The order of the low levels of BeH₃⁵⁺ (centred triangle, R = 1.25 bohr)

Two electrons move in the continuum around fixed nuclei: H(1), H(2) and H(3) form an equilateral triangle, at a distance R from Be at its centre, where R = 1.25. In atomic units Ĥ = h₁ + h₂ + 1/r₁₂, with h = −∇²/2 − 4/r_Be − 1/r_H(1) − 1/r_H(2) − 1/r_H(3). Energies omit the nuclear repulsion, 3·4/1.25 + 3·1/2.165 ≈ 10.986. The point group is D3h, with Be at (0, 0, 0), H(1) at (1.25, 0, 0), H(2) at (−0.63, 1.08, 0) and H(3) at (−0.63, −1.08, 0). Levels are numbered 1¹A₁′, 2¹A₁′, … in each sector. How much of their order can be proved?

Bounds are rounded outwards (lower ones down, upper ones up). Gaps come from the printed numbers.

The states of h below −1.93 are counted by the eigenvalues above 1 of its Birman–Schwinger kernel. Expanding that in 1540 Sturmians, with a bound on the rest, shows that eigenvalue number 15 is at most 0.926, so there are only 14: 4×a₁′ + 3×e′ + 2×a₂″ + e″. Gaussian orbitals |i⟩ approximate those, and 3×a₁′ + 3×e′ + 2×a₂″ + e″ more allow for correlation. Bounds on their residuals prove h ≥ Σ eᵢ|i⟩⟨i| − 1.93(1 − P), where P projects on all 27. These are the main ones used below, with their radius about the centre of charge, their mean inverse distance from each kind of centre (which shows where they sit) and their e:

orbital | √⟨r²⟩ | ⟨1/r_Be⟩ | ⟨1/r_H(1)⟩ | e
1a₁′ | 0.433 | 4.00 | 0.80 | −10.402
1e′ | 1.18 | 1.09 | 0.87 | −4.432
2a₁′ | 1.37 | 1.19 | 0.81 | −4.189
1a₂″ | 1.16 | 1.14 | 0.68 | −3.972
2e′ | 1.7 | 0.72 | 0.71 | −2.694

Without repulsion a configuration has its bare energy, the sum of its e. A state with an electron outside P is only known to lie above −10.402 − 1.93 = −12.332, a ceiling on every bound from these orbitals. Bazley's projection restores part of the repulsion: by Cauchy–Schwarz, 1/r₁₂ is at least the operator that is (Q r₁₂ Q)⁻¹ on a set Q of configurations and 0 elsewhere, so that replacement lowers every level. Here Q holds all 729 products, and the true Ĥ in the same space gives upper bounds (16 s). Each gap is relative to the level's distance below the one-electron ion at −10.401.

level | leading configuration (uncertified) | its bare energy | lower | upper | gap
1¹A₁′ | (1a₁′)² 98% | −10.402 − 10.402 = −20.804 | −18.659 | −18.446 | 2.6%
1³E′ | 1a₁′ 1e′ 98% | −10.402 − 4.432 = −14.834 | −13.912 | −13.894 | 0.52%
1¹E′ | 1a₁′ 1e′ 96% | −10.402 − 4.432 = −14.834 | −13.820 | −13.783 | 1.1%
1³A₁′ | 1a₁′ 2a₁′ 99% | −10.402 − 4.189 = −14.591 | −13.780 | −13.765 | 0.45%
2¹A₁′ | 1a₁′ 2a₁′ 95% | −10.402 − 4.189 = −14.591 | −13.632 | −13.556 | 2.4%
1³A₂″ | 1a₁′ 1a₂″ 97% | −10.402 − 3.972 = −14.374 | −13.432 | −13.416 | 0.53%
1¹A₂″ | 1a₁′ 1a₂″ 95% | −10.402 − 3.972 = −14.374 | −13.333 | −13.299 | 1.2%
2³E′ | 1a₁′ 2e′ 98% | −10.402 − 2.694 = −13.096 | −12.443 | −12.416 | 1.3%
2¹E′ | 1a₁′ 2e′ 96% | −10.402 − 2.694 = −13.096 | −12.435 | −12.403 | 1.6%

The same calculation puts every other level at −12.332 or above, so exactly 3·1 + 2·2 + 2·3 + 2·6 = 25 states lie lower, counting each level's spin and spatial degeneracy. The proved order is 1¹A₁′ < 1³E′ < 1¹E′ < 1³A₁′ < 2¹A₁′ < 1³A₂″ < 1¹A₂″ < {2³E′, 2¹E′}, with overlapping enclosures in braces.

Separate Temple–Lehmann bounds with correlated Gaussians narrow 1¹A₁′ to [−18.45876997, −18.45876265], 1³E′ to [−13.898480, −13.898124] and 1¹E′ to [−13.790455, −13.790027].

Where one configuration makes up at least half of both a triplet and a singlet of the same symmetry, the best of these enclosures test Hund's rule. The means are those of the pure configuration in each spin:

configuration | levels | ⟨r₁₂⟩ | ⟨1/r₁₂⟩ | singlet − triplet | lower level
1a₁′ 1e′ | 1³E′, 1¹E′ | 1.21, 1.12 | 0.979, 1.14 | [0.107669, 0.108453] | triplet
1a₁′ 2a₁′ | 1³A₁′, 2¹A₁′ | 1.35, 1.32 | 0.850, 1.09 | [0.133, 0.224] | triplet
1a₁′ 1a₂″ | 1³A₂″, 1¹A₂″ | 1.18, 1.10 | 1.01, 1.19 | [0.083, 0.133] | triplet
1a₁′ 2e′ | 2³E′, 2¹E′ | 1.66, 1.66 | 0.701, 0.726 | [−0.019, 0.040] | undecided